TM gap above band 1 of a square photonic crystal of round rods, with plane group p4mm

Light in the plane of an infinite crystal obeys −∇²E = (2πν)² εE, for the field perpendicular to the plane, where ν is 1 over the vacuum wavelength. The cell is spanned by perpendicular vectors of length 1. With centres in fractional coordinates, ε = 12 in a disc of radius 0.31 centred at (1/2, 1/2); and ε = 1 elsewhere. Bound max ν₁(k) and min ν₂(k) over the Brillouin zone.

Bounds, including that on |k|, are rounded outwards (lower ones down, upper ones up). So are the percentages that bound gap/midgap, which come from the printed bounds on ν.

Wave vectors are listed in the reciprocal basis, so exp(2πi G·r) is periodic for integers G = (h, j), and |G|² = h² + j². The discs fill f = π×0.31² ≈ 0.3019 of the cell. So ε has mean 4.321 and Fourier coefficients 11 × f F S, where F = 2J₁(x)/x at x = 2π|G| × radius, and S is the mean of exp(−2πi G·r) over the centres. These are the first few, with each entry calculated from unrounded values:

G | G² | x | F | S | coefficient
(1, 0) | 1 | 1.95 | 0.595 | −1 | −1.976
(1, 1) | 2 | 2.75 | 0.308 | 1 | 1.024
(2, 0) | 4 | 3.90 | −0.013 | 1 | −0.043
(2, 1) | 5 | 4.36 | −0.087 | −1 | 0.289
(2, 2) | 8 | 5.51 | −0.124 | 1 | −0.411
(3, 0) | 9 | 5.84 | −0.104 | −1 | 0.346
(3, 1) | 10 | 6.16 | −0.079 | 1 | −0.261

Write [g] for a function's matrix in the kept plane waves. Ritz's method, with [ε], gives upper bounds. By Cauchy–Schwarz, multiplication by a positive g is at least the operator that is [1/g]⁻¹ on those waves and 0 on the rest. Apply that to g = c − ε, with a constant c > 12. The omitted waves then decouple and see ε = c. So replacing [ε] by c − [1/g]⁻¹ gives lower bounds, so long as each omitted wave has |k + G|² ≥ cν².

For example, at k = (1/2, 0) keep the two waves with |k + G|² = 0.25, the next having 1.25. The better standing wave puts 0.3019 + 0.1797 of its square in the discs, so its Ritz value is ν² ≈ 0.25/(0.4816×12 + 0.5184×1), and ν₁ ≤ 0.200. For ν = 0.184, c ≈ 36.92, and the replacement's larger eigenvalue is c − 1/(0.4816×0.040128 + 0.5184×0.027840) ≈ 7.297, at most |k|²/ν² ≈ 7.384. So ν₁ ≥ 0.184 there.

Symmetry and time reversal leave 1/8 of the zone, a triangle with corners Γ = (0, 0), X = (1/2, 0) and M = (1/2, 1/2). There |k| ≤ 0.708, so c = (least omitted |G| − 0.708)²/0.42², rounded down, serves up to ν = 0.42. Where a coarse search puts the edges:

waves | next G² | c | ν₁ at M | ν₂ at X | time
13 | 5 | 13.2 | [0.211, 0.229] | [0.243, 0.297] | 6 ms
45 | 16 | 61.4 | [0.22679, 0.22759] | [0.2891, 0.2918] | 9 ms
137 | 45 | 204 | [0.22741, 0.22754] | [0.29109, 0.29150] | 41 ms
349 | 113 | 558 | [0.227501, 0.227530] | [0.291366, 0.291455] | 0.3 s

With 349 waves, the symmetry points and corners have:

k | vacuum ν² | ν₁ | ν₂
Γ | 0, 1 (×4) | [0.000, 0.001] | [0.392, 0.393]
X | 1/4 (×2) | [0.188, 0.189] | [0.291, 0.292]
M | 1/2 (×4) | [0.227, 0.228] | [0.339, 0.340]

The quadratic form is convex in k. So on a triangle, the top Ritz value in the centre's lowest state is greatest at a corner, and bounds ν₁ from above. Five triangles give ν₁ ≤ 0.2337:

corners | its ν there
Γ, X, (1/4, 1/4) | 0.0378, 0.2252, 0.1612
(1/4, 1/4), X, (1/2, 1/4) | 0.1747, 0.1986, 0.2174
(1/4, 1/4), (1/2, 1/4), (3/8, 3/8) | 0.1705, 0.2191, 0.2133
(3/8, 3/8), (1/2, 1/4), (1/2, 3/8) | 0.2162, 0.2093, 0.2231
(3/8, 3/8), (1/2, 3/8), M | 0.2178, 0.2227, 0.2337

For ν₂, take the lower-bound form, replace it by its tangent in k at the centre, and add a large penalty, of rank one, on its own lowest state there. The least eigenvalue is then at most ν₂², and concave in k, so it's least at a corner. Five triangles give ν₂ ≥ 0.2692:

corners | its ν there
Γ, (1/4, 0), (1/4, 1/4) | 0.3869, 0.3420, 0.3400
(1/4, 0), (3/8, 1/8), (1/4, 1/4) | 0.3407, 0.3118, 0.3453
(1/4, 0), X, (3/8, 1/8) | 0.3380, 0.2724, 0.3129
(1/4, 1/4), X, (1/2, 1/4) | 0.3360, 0.2692, 0.3027
(1/4, 1/4), (1/2, 1/4), M | 0.3277, 0.3046, 0.3182

Now bisect the worst cell repeatedly, each half keeping its parent's bound if that is better.

triangles | max ν₁ ≤ | min ν₂ ≥ | gap/midgap ≥ | time
1 + 1 | 0.2928 | 0.2508 | not proved | 83 ms
5 + 5 | 0.2337 | 0.2692 | 14.1% | 0.5 s
20 + 20 | 0.2276 | 0.2912 | 24.5% | 1.9 s
20 + 80 | 0.2276 | 0.2913 | 24.5% | 5.6 s

So 0.2276 < ν < 0.2913 has no TM mode. Conversely ν₁ ≥ 0.227501 at M and ν₂ ≤ 0.291455 at X, which encloses both edges and limits the ratio to 24.7%. Before rounding, the cutoff's uncertainty in those two levels makes up nearly all of the enclosures' combined width. Those two Ritz states hold 98% and 80% of their electric energy where ε = 12.

TE modes fill this gap: band 1 runs from 0 at Γ to above 0.339 at M.

With 145 waves and other sizes:

radius | max ν₁ | min ν₂
0.265 | [0.243, 0.244] | [0.336, 0.338]
0.295 | [0.231, 0.233] | [0.305, 0.306]
0.325 | [0.223, 0.224] | [0.277, 0.279]
0.355 | [0.216, 0.218] | [0.253, 0.255]

Raising ε anywhere lowers every frequency, so 0.244 < ν < 0.253 stays free of TM modes even if each radius errs independently by up to 0.045.